An acceptor in a spherical valence band in an exchange field

The Luttinger parameters are γ₁ = 1 and γ₂ = γ₃ = 0.1. With spin-3/2 matrices J, in effective atomic units, H = 0.625p² − 0.1(p·J)² − J_z − 1/r. Enclose E, the lowest level with F_z = L_z + J_z = 3/2 and even parity, in the 3D continuum.

Bounds are rounded outwards (lower ones down, upper ones up). Gaps and percentages come from the printed numbers.

The bands' inverse masses are 0.8 and 1.2. At p = 0 the states J_z = 3/2, 1/2, −1/2, −3/2 have energies −1.5, −0.5, 0.5 and 1.5, so the lowest edge is E₀ = −1.5. The kinetic energy is ½p·Gp for a 12×12 matrix G, whose symmetric choice has eigenvalues 0.6 (×4), 1.1 (×6) and 1.5 (×2). The momenta commute, so 0.2iε_abc J_c can be added to G_ab for free, which makes them 0.8 (×10) and 2 (×2).

The kinetic energy is at least 0.4p², and the sector's lowest Coulomb level has n = 1, so E ≥ −1/(2·0.8·1²) − 1.5 ≥ −2.1250. From above, the trial function e^(−λr) with nℓ, m, spin = 1s, 0, 3/2 has ⟨H⟩ = 0.5λ² − λ − 1.5, and λ = 1 gives E ≤ −2.

To prove E ≥ ε, show that H − ε has no negative eigenvalue. For a share t of the kinetic energy, write H − ε = [t(p² + λ²)/2 − 1/r] + W. The bracket is diagonal in the Sturmians, which are Coulomb functions with the common exponent λ and ⟨1/r⟩ = 1. Its entries are tλn − 1, with n = radial nodes + ℓ + 1, so only the first few are negative. W is a sum of squares ‖Xψ‖². Projecting each Xψ on a few Sturmians can only lower it, and leaves a finite matrix (Bazley–Fox).

Take t = 0.79, λ = 1.2 and ε = −2.0689, so that W = ½p·(G − 0.79)p + diag(0.0001, 1.0001, 2.0001, 3.0001). Drop the last term, which is positive. Let c₁ to c₁₀ be ψ's coefficients on (nℓ, m, spin) = (1s, 0, 3/2), (2s, 0, 3/2), (3s, 0, 3/2), (3d, 2, −1/2), (3d, 1, 1/2), (3d, 0, 3/2), (4s, 0, 3/2), (4d, 2, −1/2), (4d, 1, 1/2), (4d, 0, 3/2). The bracket is nonnegative on all others, and on these it gives
  −0.052c₁² + 0.896c₂² + 1.844c₃² + 1.844c₄² + 1.844c₅² + 1.844c₆² + 2.792c₇² + 2.792c₈² + 2.792c₉² + 2.792c₁₀².
Projected on n ≤ 3, the term in p·(G − t)p adds
  0.1134(c₁ + (√2/3)c₂ − (√3/3)c₃ + (40√3/63)c₄ − (40√3/63)c₅ + (20√6/63)c₆ − (1/3)c₇ + (20√2/63)c₈ − (20√2/63)c₉ + (20/63)c₁₀)²
  + 0.1260(c₂ − (√2/2)c₇ + (20/21)c₈ − (20/21)c₉ + (10√2/21)c₁₀)²
  + 0.01406(c₄ − (20/41)c₅ + (10√2/41)c₆ + (√6/6)c₈ − (10√6/123)c₉ + (10√3/123)c₁₀)²
  + 0.01071(c₅ − (10√2/61)c₆ + (√6/6)c₉ − (10√3/183)c₁₀)²
  + 0.008380(c₆ + (√6/6)c₁₀)²
  + 0.01171(c₈ − (20/41)c₉ + (10√2/41)c₁₀)²
  + 0.008927(c₉ − (10√2/61)c₁₀)²
  + 0.006984(c₁₀)².
The sum has the diagonal 0.0614, 1.05, 1.88, 2.00, 2.00, 1.92, 2.87, 2.94, 2.94, 2.87. Eliminating c₁₀ down to c₁ gives the pivots 2.87, 2.94, 2.93, 2.86, 1.92, 1.99, 1.98, 1.88, 1.02, 0.039. With no negative pivots, E ≥ −2.0689.

Now every square is projected on n ≤ N + 1 and ℓ ≤ max ℓ + 1. The upper bound is Rayleigh–Ritz's on n ≤ N, with its own λ, and both are checked in interval arithmetic.
N | max ℓ | functions | λ | t | lower | upper | gap/binding | seconds, given λ
1 | 0 | 1 | 1.1 | 0.79 | −2.044 | −2.000 | 0.086 | 0.2
2 | 1 | 2 | 1.1 | 0.79 | −2.023 | −2.000 | 0.045 | 0.2
3 | 2 | 6 | 1.1 | 0.79 | −2.0165 | −2.0093 | 0.014 | 0.2
5 | 4 | 18 | 1.1 | 0.79 | −2.0130 | −2.01087 | 0.0042 | 0.2
7 | 5 | 34 | 1.1 | 0.79 | −2.01198 | −2.011134 | 0.0017 | 0.2
10 | 6 | 74 | 1.1 | 0.79 | −2.01152 | −2.011172 | 6.8e-4 | 0.2
14 | 7 | 122 | 1.1 | 0.79 | −2.01133 | −2.011181 | 2.9e-4 | 0.3
20 | 8 | 242 | 1.1 | 0.79 | −2.011237 | −2.011183 | 1.1e-4 | 0.5
28 | 10 | 442 | 1.1 | 0.79 | −2.011205 | −2.011183 | 4.3e-5 | 1
36 | 12 | 698 | 1.1 | 0.79 | −2.011195 | −2.011183 | 2.3e-5 | 3
The binding energy obeys 0.511183 ≤ E₀ − E ≤ 0.511195, and relative gaps use its lower end. The earlier lower bounds fall short of the best upper one by 22% (heaviest mass) and 11% (the worked projection).

Keeping only the lowest angular momenta, at N = 20 and the same λ, with t searched afresh:
max ℓ | its weight in ψ at N = 36 (uncertified) | lower | upper
0 | 0.9937 | −2.0197 | −1.999
2 | 0.0062 | −2.011244 | −2.011174
4 | 4.5e-6 | −2.011237 | −2.011183
6 | 1.9e-9 | −2.011237 | −2.011183

The best Ritz function's moments (uncertified), with the first trial's in brackets, are ⟨1/r⟩ ≈ 1.03 (1.00), ⟨r⟩ ≈ 1.46 (1.50), ⟨p²⟩ ≈ 1.08 (1.00), ⟨J_z⟩ ≈ 1.50 (1.50) and ⟨J_z²⟩ ≈ 2.25 (2.25).

Other levels, bounded the same way:
sector | level | lower | upper | level − E ≥ | ≤
F_z = 1/2, even | 1 | −1.55787 | −1.55786 | 0.45331 | 0.45334
F_z = 3/2, odd | 1 | −1.63783 | −1.63782 | 0.37335 | 0.37338
F_z = 1/2, odd | 1 | −1.62147 | −1.62146 | 0.38971 | 0.38974

Varying the coefficient of −J_z:
coefficient of −J_z | E₀ | binding at least | at most
0 | 0 | 0.51871 | 0.51874
0.5 | −0.75 | 0.51335 | 0.51338
1 | −1.5 | 0.51118 | 0.51120
2 | −3 | 0.50907 | 0.50910
4 | −6 | 0.50729 | 0.50732